Casimir bounds for a Heisenberg magnet on a graph of eight sites and 18 bonds

Site i has spin sᵢ and spin vector Sᵢ (ħ = 1). Enclose the lowest eigenvalue E₀ of
  (a) H = S₁·S₂ + S₁·S₃ + 2S₁·S₄ + 2S₁·S₅ + 2S₂·S₄ + 2S₂·S₅ + S₂·S₆ + 2S₂·S₇ + 2S₃·S₄ + 2S₃·S₅ + S₃·S₆ + 2S₃·S₇ + 2S₄·S₅ + 2S₄·S₆ + 2S₄·S₇ + 2S₅·S₆ + 2S₅·S₇ + S₇·S₈, with spin 5/2 on sites 1, 4, 5 and 6; 1/2 on sites 2, 3, 7 and 8
  (b) H = 3S₁·S₂ + 3S₁·S₃ + S₁·S₄ + S₁·S₅ + 2S₂·S₄ + 2S₂·S₅ + 3S₂·S₆ + S₂·S₇ + 2S₃·S₄ + 2S₃·S₅ + 3S₃·S₆ + S₃·S₇ + 2S₄·S₅ + S₄·S₆ + 3S₄·S₇ + S₅·S₆ + 3S₅·S₇ + S₇·S₈, with spin 1/2 on sites 1, 2, 3, 4, 5, 6 and 7; 5/2 on site 8

Bounds are rounded outwards (lower ones down, upper ones up). Percentages come from the rounded numbers as printed.

(a) Giving each term its own lowest eigenvalue, E₀ ≥ −477/4. Larger blocks can do better, and the addition of angular momenta solves some of them.

If the spins of two groups of sites add up to p ≥ q, the scalar product of their spin vectors is at least −q(p + 1). Allowing stars (a site with some of its neighbours), write H as the sum of the left sides in
  (1/2)S₁·(S₂ + S₃ + S₄ + S₅) ≥ −(1/2)·(5/2)·7 = −35/4
  (1/2)S₂·(S₁ + S₄ + S₅ + S₆ + S₇) ≥ −(1/2)·(1/2)·(23/2) = −23/8
  (1/2)S₃·(S₁ + S₄ + S₅ + S₆ + S₇) ≥ −23/8
  S₄·(S₁ + S₂ + S₃ + S₆ + S₇) ≥ −(5/2)·(15/2) = −75/4
  (1/2)S₄·(S₁ + S₂ + S₃ + S₅ + S₆ + S₇) ≥ −(1/2)·(5/2)·10 = −25/2
  (3/2)S₅·(S₁ + S₂ + S₃ + S₄ + S₆ + S₇) ≥ −(3/2)·(5/2)·10 = −75/2
  (1/2)S₆·(S₂ + S₃ + S₄ + S₅) ≥ −35/4
  (1/2)S₇·(S₂ + S₃) ≥ −(1/2)·(1/2)·2 = −1/2
  (1/2)S₇·(S₂ + S₃ + S₈) ≥ −(1/2)·(1/2)·(5/2) = −5/8
  (1/2)S₇·(S₂ + S₃ + S₄ + S₅ + S₈) ≥ −(1/2)·(1/2)·(15/2) = −15/8
The shared terms add up: 1/2 + 1/2 = 1 for S₁·S₂, S₁·S₃, S₂·S₆, S₃·S₆, S₇·S₈; 1/2 + 1 + 1/2 = 2 for S₁·S₄, S₂·S₄, S₃·S₄; 1/2 + 3/2 = 2 for S₁·S₅, S₂·S₅, S₃·S₅, S₄·S₅; 1/2 + 1/2 + 1/2 + 1/2 = 2 for S₂·S₇, S₃·S₇; 1 + 1/2 + 1/2 = 2 for S₄·S₆, S₄·S₇; 3/2 + 1/2 = 2 for S₅·S₆, S₅·S₇. So E₀ ≥ −95.

Over all pairs of a group with total spin S, Σ Sᵢ·Sⱼ = [S(S+1) − Σ sᵢ(sᵢ+1)]/2. Allowing fully connected groups, write H as the sum of the left sides in
  (1/2)S₄·(S₁ + S₂ + S₃ + S₆ + S₇) ≥ −(1/2)·(5/2)·(15/2) = −75/8
  (1/2)S₅·(S₁ + S₂ + S₃ + S₆ + S₇) ≥ −75/8
  (1/2)S₇·(S₂ + S₃) ≥ −1/2
  (1/2)S₇·(S₂ + S₃ + S₄ + S₅) ≥ −(1/2)·(1/2)·7 = −7/4
  S₇·(S₂ + S₃ + S₄ + S₅ + S₈) ≥ −(1/2)·(15/2) = −15/4
  S₁·S₂ + S₁·S₄ + S₁·S₅ + S₂·S₄ + S₂·S₅ + S₄·S₅ ≥ (0 − 3·(35/4) − 3/4)/2 = −27/2
  (1/2)[S₁·S₃ + S₁·S₄ + S₃·S₄] ≥ (1/2)(3/4 − 2·(35/4) − 3/4)/2 = −35/8
  (1/2)[S₁·S₃ + S₁·S₅ + S₃·S₅] ≥ −35/8
  (1/2)[S₂·S₄ + S₂·S₆ + S₄·S₆] ≥ (1/2)(3/4 − 3/4 − 2·(35/4))/2 = −35/8
  (1/2)[S₂·S₅ + S₂·S₆ + S₅·S₆] ≥ −35/8
  S₃·S₄ + S₃·S₅ + S₃·S₆ + S₄·S₅ + S₄·S₆ + S₅·S₆ ≥ (0 − 3/4 − 3·(35/4))/2 = −27/2
Here 1/2 + 1 + 1/2 = 2 for S₁·S₄, S₂·S₄, S₁·S₅, S₂·S₅; 1/2 + 1/2 + 1 = 2 for S₃·S₄, S₄·S₆, S₄·S₇, S₃·S₅, S₅·S₆, S₅·S₇, S₂·S₇, S₃·S₇; 1 + 1 = 2 for S₄·S₅; 1/2 + 1/2 = 1 for S₁·S₃, S₂·S₆. So E₀ ≥ −277/4 = −69.25. Allowing bipartite blocks (two groups with every bond between them) gains nothing.

For an upper bound, take the state with
  S₄ + S₅ (spin 5) and S₁ + S₂ + S₃ + S₆ + S₇ (spin 13/2) coupled to spin 3/2 down, with scalar product −75/2 and ⟨S₁ᶻ⟩ = ⟨S₆ᶻ⟩ = −45/26, ⟨S₂ᶻ⟩ = ⟨S₃ᶻ⟩ = ⟨S₇ᶻ⟩ = −9/26, ⟨S₄ᶻ⟩ = ⟨S₅ᶻ⟩ = 3/2
  S₈ᶻ = 1/2
In a group of sites at its largest spin p, Sᵢ acts as sᵢ/p times the group's spin, and an inner bond gives sᵢsⱼ. The moments follow from a rule: if spins p and q are coupled to total spin S with Sᶻ = S, the first has the mean z component [S(S+1) + p(p+1) − q(q+1)]/(2S + 2). A bond between separate factors of the state gives ⟨Sᵢᶻ⟩⟨Sⱼᶻ⟩. This gives ⟨H⟩ = 5/4 + 5/4 + 2·(−375/52) + 2·(−375/52) + 2·(−75/52) + 2·(−75/52) + 5/4 + 2·(1/4) + 2·(−75/52) + 2·(−75/52) + 5/4 + 2·(1/4) + 2·(25/4) + 2·(−375/52) + 2·(−75/52) + 2·(−375/52) + 2·(−75/52) + (−9/26)·(1/2) = −2947/52 ≤ −56.6730.

Hence −69.25 ≤ E₀ ≤ −56.6730, a gap of 22% of the trial energy's depth below the spectrum's mean (at 0). Numerically (uncertified) E₀ ≈ −56.8190, so the lower bound has 99% of the slack.

(b) Term by term, E₀ ≥ −109/4.

Allowing stars, write H as the sum of the left sides in
  2S₁·(S₂ + S₃) ≥ −2·(1/2)·2 = −2
  S₂·(S₁ + S₄ + S₅ + S₆ + S₇) ≥ −(1/2)·(7/2) = −7/4
  S₃·(S₁ + S₄ + S₅ + S₆ + S₇) ≥ −7/4
  S₄·(S₁ + S₂ + S₃ + S₅ + S₆ + S₇) ≥ −(1/2)·4 = −2
  S₅·(S₁ + S₂ + S₃ + S₄ + S₆ + S₇) ≥ −2
  2S₆·(S₂ + S₃) ≥ −2
  S₇·(S₄ + S₅) ≥ −(1/2)·2 = −1
  S₇·(S₄ + S₅ + S₈) ≥ −(1/2)·(9/2) = −9/4
Here 2 + 1 = 3 for S₁·S₂, S₁·S₃; 1 + 1 = 2 for S₂·S₄, S₂·S₅, S₃·S₄, S₃·S₅, S₄·S₅; 1 + 2 = 3 for S₂·S₆, S₃·S₆; 1 + 1 + 1 = 3 for S₄·S₇, S₅·S₇. So E₀ ≥ −59/4 = −14.75.

Allowing fully connected groups, write H as the sum of the left sides in
  2S₁·(S₂ + S₃) ≥ −2
  2S₆·(S₂ + S₃) ≥ −2
  S₇·(S₄ + S₅ + S₈) ≥ −9/4
  S₁·S₂ + S₁·S₅ + S₂·S₅ ≥ (3/4 − 3·(3/4))/2 = −3/4
  S₁·S₃ + S₁·S₄ + S₃·S₄ ≥ −3/4
  S₂·S₄ + S₂·S₅ + S₂·S₇ + S₄·S₅ + S₄·S₇ + S₅·S₇ ≥ (0 − 4·(3/4))/2 = −3/2
  S₂·S₄ + S₂·S₆ + S₄·S₆ ≥ −3/4
  S₃·S₄ + S₃·S₅ + S₃·S₇ + S₄·S₅ + S₄·S₇ + S₅·S₇ ≥ −3/2
  S₃·S₅ + S₃·S₆ + S₅·S₆ ≥ −3/4
Here 2 + 1 = 3 for S₁·S₂, S₁·S₃, S₂·S₆, S₃·S₆; 1 + 1 + 1 = 3 for S₄·S₇, S₅·S₇; 1 + 1 = 2 for S₂·S₅, S₃·S₄, S₂·S₄, S₄·S₅, S₃·S₅. So E₀ ≥ −49/4 = −12.25. Allowing bipartite blocks gains nothing.

For an upper bound, take the state with
  S₁ + S₆ (spin 1) and S₂ + S₃ (spin 1) coupled to spin 0, with scalar product −2
  S₈ and S₇ coupled to spin 2 up, with scalar product −7/4 and ⟨S₇ᶻ⟩ = −1/3, ⟨S₈ᶻ⟩ = 7/3
  the singlet S₄·S₅ = −3/4
This gives ⟨H⟩ = 3·(−1/2) + 3·(−1/2) + 3·(−1/2) + 3·(−1/2) + 2·(−3/4) − 7/4 = −37/4 = −9.25.

Hence −12.25 ≤ E₀ ≤ −9.25, a gap of 32% of the trial energy's depth below the spectrum's mean (at 0). Numerically E₀ ≈ −9.6334, so the lower bound has 87% of the slack.